A four-state model of the electric field gradient at N3 in 2-aminopyrimidine, bounded by hand

2-Aminopyrimidine, C₄H₅N₃, is the planar ring N–C(NH₂)–N–CH–CH–CH, numbered 1 to 6 in that order, with N7 on C2. The ring atoms lie on a circle in the yz plane, with z pointing from its centre to C2 and numbers increasing from +z towards +y, and outside bonds are radial (120° angles within substituents). Its bonds, and their symmetric copies, are N1–C2 = 1.34, N3–C4 = 1.33, C4–C5 = 1.40, C2–N7 = 1.35, N–H = 1.01 and C–H = 1.09 Å. Take the Coulomb Hamiltonian Ĥ of 8 π electrons (42 more are frozen) in 7 orbitals: π₁² π₂² π₃² π₄² of Hartree–Fock (RHF) in cc-pVDZ, and the 3 virtual π combinations closest to the STO-3G space. A is the electric field gradient at N3, Σq(3x² − r²)/r⁵ over all other charges q, about that nucleus, averaged over its C₂v images (in a.u.).

Keep only the RHF determinant Φ and the normalized parts π₃² → π₅² of ĤΦ, π₃ → π₅ of AΦ and π₃ π₄ → π₅ π₆ of ĤΦ. In that order, rounding defines a finite model. With rows separated by semicolons, the energy above Φ's, in 0.01 Eh, is
H = [0, 8, 0, 8; 8, 74, 6, 0; 0, 6, 43, 4; 8, 0, 4, 76],
and A = 0.4968 + 0.01B, with
B = [0, 0, 88, 0; 0, −11, 88, 0; 88, 88, −6, −16; 0, 0, −16, 4].
Enclose ⟨B⟩ in the lowest eigenvector ψ of H, whose eigenvalue is E₀. Bounds are rounded outwards.

The bounds on s² and 2sΔ, and the second proof's energy U, are rounded up before they are used. Widths and the percentage come from the printed numbers.

Without its first row and column, H has Gershgorin discs that start at 74 − 6 = 68, 43 − 6 − 4 = 33 and 76 − 4 = 72. By interlacing, its second eigenvalue is at least β = 33. The discs of B give −198 ≤ B ≤ 186. A trial vector with mean energy U and variance σ² is within an angle of ψ whose sine s obeys s² ≤ σ²/(σ² + (β − U)²). If B has mean b and variance Δ² in it, splitting ψ along and across it gives b − 2sΔ − s²(b + 198) ≤ ⟨B⟩ ≤ b + 2sΔ + s²(186 − b).

Φ itself has U = b = 0, σ² = 8² + 8² = 128 and Δ² = 88² = 7744. So s² ≤ 128/(128 + 33²) ≈ 0.106, 2sΔ ≤ 57.4, and ⟨B⟩ lies in [−79, 78].

First-order perturbation theory gives (1, −8/74, 0/43, −8/76), and 20 times that rounds to v = (20, −2, 0, −2). Then v·v = 408, Hv = (−32, 12, −20, 8) and Bv = (0, 22, 1616, −8), so U = −680/408 ≈ −1.66667, σ² = 1632/408 − U² ≈ 1.2222, b = −28/408 ≈ −0.069 and Δ² = 2612004/408 − b² ≈ 6402. So s² ≤ 1.2222/(1.2222 + 34.667²) ≈ 0.00102, 2sΔ ≤ 5.12, and ⟨B⟩ lies in [−6, 6].

Correcting each entry but the first by its residual over H_ii − U gives (20, −2 − 8.7/75.7, 20/44.7, −2 − 4.7/77.7), and 5 times that rounds to v = (100, −11, 2, −10). Then v·v = 10225, Hv = (−168, −2, −20, 48) and Bv = (176, 297, 7980, −72), so U = −17298/10225 ≈ −1.691736, σ² = 30932/10225 − U² ≈ 0.16316, b = 31013/10225 ≈ 3.033 and Δ² = 63804769/10225 − b² ≈ 6231. So s² ≤ 0.16316/(0.16316 + 34.692²) ≈ 0.000136, 2sΔ ≤ 1.85, and ⟨B⟩ lies in [1.1, 5.0].

A second proof needs no gap. If H + λB − L is positive, its mean in ψ gives λ⟨B⟩ ≥ L − E₀ ≥ L − U, with U = −1.6917 from the last v. Each L is just under the lowest eigenvalue of H + λB, found numerically, at the best of 12 round λ of each sign. For λ = 0.005 and L = −1.6795 that matrix is [1.6795, 8, 0.44, 8; 8, 75.6245, 6.44, 0; 0.44, 6.44, 44.6495, 3.92; 8, 0, 3.92, 77.6995]. Eliminating from the last row up, exactly but shown rounded, leaves [0.85581, 8, 0.03639; 8, 75.6245, 6.44; 0.03639, 6.44, 44.45173], then [0.85578, 7.99473; 7.99473, 74.6915], and finally 0.85578 − 7.99473²/74.6915 ≈ 6×10⁻⁵. All pivots are positive, so ⟨B⟩ ≥ (−1.6795 + 1.6917)/0.005 = 2.44.

For λ = −0.005 and L = −1.7159 that matrix is [1.7159, 8, −0.44, 8; 8, 75.7709, 5.56, 0; −0.44, 5.56, 44.7459, 4.08; 8, 0, 4.08, 77.6959]. Eliminating from the last row up, exactly but shown rounded, leaves [0.89218, 8, −0.8601; 8, 75.7709, 5.56; −0.8601, 5.56, 44.53165], then [0.87556, 8.10739; 8.10739, 75.07671], and finally 0.87556 − 8.10739²/75.07671 ≈ 6×10⁻⁵. All pivots are positive, so ⟨B⟩ ≤ (−1.7159 + 1.6917)/(−0.005) = 4.84.

The second proof's interval is 1.6 times narrower than the first proof's best. Together they put ⟨B⟩ in [2.44, 4.84], and this model's ⟨A⟩ in [0.5212, 0.5452] a.u. Diagonalization (uncertified) gives E₀ = −1.6941, a second eigenvalue of 41.6 against β = 33, and ⟨B⟩ = 3.641, of whose size the width is 66%. With all ¹A₁ states of these orbitals, ⟨A⟩ would be 0.592; the bounds cover neither the truncation nor the rounding.